Ranking 4 shapes of H₆⁵⁺

Shape I: Sites 1–6 are fixed in the xy plane at (0,0), (2,0), (3,1), (5,1), (7,1) and (8,2), with x in units of 0.8 and y in units of 0.8√3.
Shape II: Sites 1–6 are fixed in the xy plane at (0,0), (1,1), (1,3), (2,2), (3,1) and (5,1), with x in units of 0.8 and y in units of 0.8√3.
Shape III: Sites 1–6 are fixed in the xy plane at (0,1), (1,0), (1,2), (2,1), (4,1) and (6,1), with x in units of 0.8 and y in units of 0.8√3.
Shape IV: Sites 1–6 are fixed in the xy plane at (0,2), (2,2), (3,1), (3,3), (4,0) and (4,4), with x in units of 0.8 and y in units of 0.8√3.
Each site holds a proton. An electron in ℝ³ has H = −½Δ − Σ Zᵢ/rᵢ in atomic units, Zᵢ being the 6 charges and rᵢ its distances to them. How do I, II, III and IV rank by the ground energy E, and by E + U with the nuclear repulsion U?

Bounds are rounded outwards (lower ones down, upper ones up). Differences and the percentage come from the printed bounds.

First, each one's point group, its repulsion, and the upper bound from an atomic orbital exp(−Zᵢrᵢ) on the best site:
I (Cs): U = 5/1.6 + 3/√7.68 + 1/3.2 + 3/√17.92 + 1/√30.72 + 1/√33.28 + 1/√48.64 is in [5.7258, 5.7259]. Site 4 feels the potential 2/1.6 + 2/2.77 + 1/4.23 ≈ 2.21, and gives E ≤ −2.56.
II (C₃h): U = 6/1.6 + 3/√7.68 + 3/3.2 + 3/√17.92 is in [6.4787, 6.4788]. Site 2 feels the potential 3/1.6 + 1/2.77 + 1/3.2 ≈ 2.55, and gives E ≤ −2.84.
III (C₂v): U = 7/1.6 + 3/√7.68 + 2/3.2 + 2/√17.92 + 1/4.8 is in [6.7633, 6.7634]. Site 4 feels the potential 4/1.6 + 1/3.2 ≈ 2.81, and gives E ≤ −3.04.
IV (C₂v): U = 5/1.6 + 3/√7.68 + 2/3.2 + 4/√17.92 + 1/√30.72 is in [5.9578, 5.9579]. Site 2 feels the potential 3/1.6 + 2/3.2 ≈ 2.50, and gives E ≤ −2.79.

By Lieb's monotonicity theorem, E can't fall if none of the 15 distances shrinks.
E(III) ≤ E(IV): sending III's sites 1–6 to IV's 5, 1, 3, 2, 4, 6 stretches R₁₂ from 1.6 to 4.23, R₁₄ from 1.6 to 3.2, R₁₅ from 3.2 to 4.23 and R₁₆ from 4.8 to 5.54.

Write E = −k²/2. Relative to −½Δ + k²/2, each k/rᵢ has the eigenvalue 1/n on the nth shell of Sturmians (hydrogen orbitals with exponent k) about its site. Raising these to 1/(N+1) past shell N can only strengthen the attraction, and dropping them only weaken it, so finite matrices enclose E (Birman–Schwinger). The table has these enclosures, and how many of the 6 pairs they order.
N | I | II | III | IV | by E | by E+U | time
2 | [−3.86, −1.72] | [−3.98, −2.06] | [−4.04, −2.20] | [−3.88, −1.84] | 0 | 0 | 0.1 s
4 | [−2.96, −2.39] | [−3.30, −2.93] | [−3.41, −3.02] | [−3.09, −2.64] | 1 | 2 | 0.1 s
6 | [−2.83, −2.68] | [−3.243, −3.191] | [−3.325, −3.229] | [−3.003, −2.915] | 5 | 5 | 0.3 s
8 | [−2.805, −2.759] | [−3.234, −3.214] | [−3.313, −3.286] | [−2.990, −2.962] | 6 | 6 | 0.6 s
10 | [−2.798, −2.778] | [−3.231, −3.220] | [−3.309, −3.297] | [−2.986, −2.972] | 6 | 6 | 1.9 s

With the best bounds above, the differences in E are II − III in [0.066, 0.089], IV − II in [0.234, 0.259] and I − IV in [0.174, 0.208]. So III < II < IV < I. The widest enclosure is 4.0% of the least difference between III and I, 0.499. The differences in E + U are IV − I in [0.023, 0.059], II − IV in [0.261, 0.287] and III − II in [0.195, 0.219]. So I < IV < II < III.